Anticommuting sets for the Ising model in a tilted field on an open chain of three sites

Each site has a spin ½ with Pauli matrices X, Y, Z, and a string is a product of these. Enclose the lowest eigenvalue E₀ of
  (a) H = 4Z₁Z₂ + 4Z₂Z₃ − 3X₁ − 5X₂ − 3X₃ − Z₁ − Z₂ − Z₃
  (b) H = −2Z₁Z₂ − 2Z₂Z₃ − X₁ − 2X₂ − 3X₃ − 2Z₁ − Z₂ − Z₃
  (c) H = 2Z₁Z₂ + 2Z₂Z₃ − 4X₁ − 3X₂ − 4X₃ − Z₁ − Z₂ − Z₃

Bounds are rounded outwards (lower ones down, upper ones up). Percentages come from the rounded numbers as printed.

(a) Giving each term its own lowest eigenvalue, E₀ ≥ −22. These terms anticommute:
  Z₁Z₂ with X₁, X₂
  Z₂Z₃ with X₂, X₃
  X₁ with Z₁
  X₂ with Z₂
  X₃ with Z₃
A sum Σ aP of mutually anticommuting strings squares to Σ a², so it is at least −√(Σ a²). Splitting the terms into such groups,
  −3X₁ − Z₁ ≥ −√(9 + 1) = −√10
  −5X₂ + 4Z₁Z₂ ≥ −√(25 + 16) = −√41
  −3X₃ + 4Z₂Z₃ ≥ −√(9 + 16) = −5
  −Z₂ − Z₃ ≥ −2 (term by term)
and E₀ ≥ −7 − √10 − √41 ≥ −16.5655.

Putting a = ⟨P⟩ gives Σ⟨P⟩² ≤ 1 on any such set. These inequalities can be added with weights, even where the sets overlap. The weighted sets
  1 × {X₁, Z₁}
  1 × {X₂, Z₂}
  2 × {Z₁Z₂, X₁}
  2 × {Z₁Z₂, X₂}
  1 × {X₃, Z₃}
  2 × {Z₂Z₃, X₂}
  2 × {Z₂Z₃, X₃}
add up to 4⟨Z₁Z₂⟩² + 4⟨Z₂Z₃⟩² + 3⟨X₁⟩² + 5⟨X₂⟩² + 3⟨X₃⟩² + ⟨Z₁⟩² + ⟨Z₂⟩² + ⟨Z₃⟩² ≤ 11. By Cauchy–Schwarz, with each squared coupling divided by its coefficient in that sum,
  ⟨H⟩² ≤ 11·(16/4 + 16/4 + 9/3 + 25/5 + 9/3 + 1 + 1 + 1) = 242,
so E₀ ≥ −11√2 ≥ −15.5564.

For an upper bound, take the state (unnormalized, with Z = 1 on ↑):
  2|↑↑↑⟩ + 2|↑↑↓⟩ + 5|↑↓↑⟩ + 2|↑↓↓⟩ + 2|↓↑↑⟩ + 3|↓↑↓⟩ + 2|↓↓↑⟩ + |↓↓↓⟩ on sites 1, 2 and 3, with ⟨X₁⟩ = ⟨X₃⟩ = 4/5, ⟨Z₁⟩ = ⟨Z₃⟩ = 19/55, ⟨X₂⟩ = 42/55, ⟨Z₂⟩ = −13/55, ⟨Z₁Z₂⟩ = ⟨Z₂Z₃⟩ = −29/55
This gives ⟨H⟩ = 4·(−29/55) + 4·(−29/55) − 3·(4/5) − 5·(42/55) − 3·(4/5) − 19/55 + 13/55 − 19/55 = −731/55 ≤ −13.2909.

Hence −15.5564 ≤ E₀ ≤ −13.2909, a gap of 17% of the trial energy's depth below the spectrum's mean (at 0). Numerically (uncertified) E₀ ≈ −13.3051, so the lower bound has over 99% of the slack. In the numerical ground state the sets have Σ⟨P⟩² ≈ 0.79, 0.69, 0.90, 0.87, 0.79, 0.87, 0.90. Equality in the bound would need, among other things, ⟨Z₂⟩ ≈ 0.71, ⟨Z₁Z₂⟩ ≈ −0.71 and ⟨Z₂Z₃⟩ ≈ −0.71, where that state has −0.30, −0.52 and −0.52.

(b) Term by term, E₀ ≥ −14. Grouping the terms,
  −X₁ − 2Z₁ ≥ −√(1 + 4) = −√5
  −2X₂ − 2Z₁Z₂ ≥ −√(4 + 4) = −2√2
  −3X₃ − 2Z₂Z₃ ≥ −√(9 + 4) = −√13
  −Z₂ − Z₃ ≥ −2 (term by term)
and E₀ ≥ −2 − 2√2 − √5 − √13 ≥ −10.6701.

The weighted sets
  6 × {X₁, Z₁}
  3 × {X₂, Z₂}
  6 × {Z₁Z₂, X₂}
  4 × {X₃, Z₃}
  7 × {Z₂Z₃, X₃}
add up to 6⟨Z₁Z₂⟩² + 7⟨Z₂Z₃⟩² + 6⟨X₁⟩² + 9⟨X₂⟩² + 11⟨X₃⟩² + 6⟨Z₁⟩² + 3⟨Z₂⟩² + 4⟨Z₃⟩² ≤ 26. By Cauchy–Schwarz,
  ⟨H⟩² ≤ 26·(4/6 + 4/7 + 1/6 + 4/9 + 9/11 + 4/6 + 1/3 + 1/4) = 141167/1386,
so E₀ ≥ −10.0922.

For an upper bound, take these blocks side by side:
  7|↑⟩ + |↓⟩ on site 1, with ⟨X₁⟩ = 7/25, ⟨Z₁⟩ = 24/25
  5|↑↑⟩ + 2|↑↓⟩ + |↓↑⟩ + |↓↓⟩ on sites 2 and 3, with ⟨X₂⟩ = 14/31, ⟨Z₂⟩ = 27/31, ⟨X₃⟩ = 22/31, ⟨Z₃⟩ = ⟨Z₂Z₃⟩ = 21/31
A term's mean is the product of its parts' means in the blocks. This gives ⟨H⟩ = −2·(24/25)·(27/31) − 2·(21/31) − 7/25 − 2·(14/31) − 3·(22/31) − 2·(24/25) − 27/31 − 21/31 = −7601/775 ≤ −9.8077.

Hence −10.0922 ≤ E₀ ≤ −9.8077, a gap of 2.9% of the trial energy's depth below the spectrum's mean (at 0). Numerically E₀ ≈ −9.8438, so the lower bound has 87% of the slack. In the ground state the sets have Σ⟨P⟩² ≈ 1.00, 0.99, 0.94, 0.99, 0.94. Equality in the bound would need, among other things, ⟨X₂⟩ ≈ 0.57, ⟨Z₂Z₃⟩ ≈ 0.74 and ⟨X₁⟩ ≈ 0.43, where that state has 0.45, 0.63 and 0.27.

(c) Term by term, E₀ ≥ −18. Grouping the terms,
  −4X₁ + 2Z₁Z₂ ≥ −√(16 + 4) = −2√5
  −3X₂ − Z₂ ≥ −√(9 + 1) = −√10
  −4X₃ + 2Z₂Z₃ ≥ −√(16 + 4) = −2√5
  −Z₁ − Z₃ ≥ −2 (term by term)
and E₀ ≥ −2 − 4√5 − √10 ≥ −14.1066.

The weighted sets
  2 × {X₁, Z₁}
  2 × {X₂, Z₂}
  3 × {Z₁Z₂, X₁}
  1 × {Z₁Z₂, X₂}
  2 × {X₃, Z₃}
  1 × {Z₂Z₃, X₂}
  3 × {Z₂Z₃, X₃}
add up to 4⟨Z₁Z₂⟩² + 4⟨Z₂Z₃⟩² + 5⟨X₁⟩² + 4⟨X₂⟩² + 5⟨X₃⟩² + 2⟨Z₁⟩² + 2⟨Z₂⟩² + 2⟨Z₃⟩² ≤ 14. By Cauchy–Schwarz,
  ⟨H⟩² ≤ 14·(4/4 + 4/4 + 16/5 + 9/4 + 16/5 + 1/2 + 1/2 + 1/2) = 1701/10,
so E₀ ≥ −13.0423.

For an upper bound, take the state:
  5|↑↑↑⟩ + 5|↑↑↓⟩ + 7|↑↓↑⟩ + 4|↑↓↓⟩ + 5|↓↑↑⟩ + 5|↓↑↓⟩ + 4|↓↓↑⟩ + 3|↓↓↓⟩ on sites 1, 2 and 3, with ⟨X₁⟩ = ⟨X₂⟩ = ⟨X₃⟩ = 18/19, ⟨Z₁⟩ = ⟨Z₃⟩ = 4/19, ⟨Z₂⟩ = 1/19, ⟨Z₁Z₂⟩ = ⟨Z₂Z₃⟩ = −4/19
This gives ⟨H⟩ = 2·(−4/19) + 2·(−4/19) − 4·(18/19) − 3·(18/19) − 4·(18/19) − 4/19 − 1/19 − 4/19 = −223/19 ≤ −11.7368.

Hence −13.0423 ≤ E₀ ≤ −11.7368, a gap of 11% of the trial energy's depth below the spectrum's mean (at 0). Numerically E₀ ≈ −11.7779, so the lower bound has 97% of the slack. In the ground state the sets have Σ⟨P⟩² ≈ 0.93, 0.86, 0.96, 0.93, 0.93, 0.93, 0.96. Equality in the bound would need, among other things, ⟨Z₁Z₂⟩ ≈ −0.54, ⟨Z₂Z₃⟩ ≈ −0.54 and ⟨Z₂⟩ ≈ 0.54, where that state has −0.26, −0.26 and 0.04.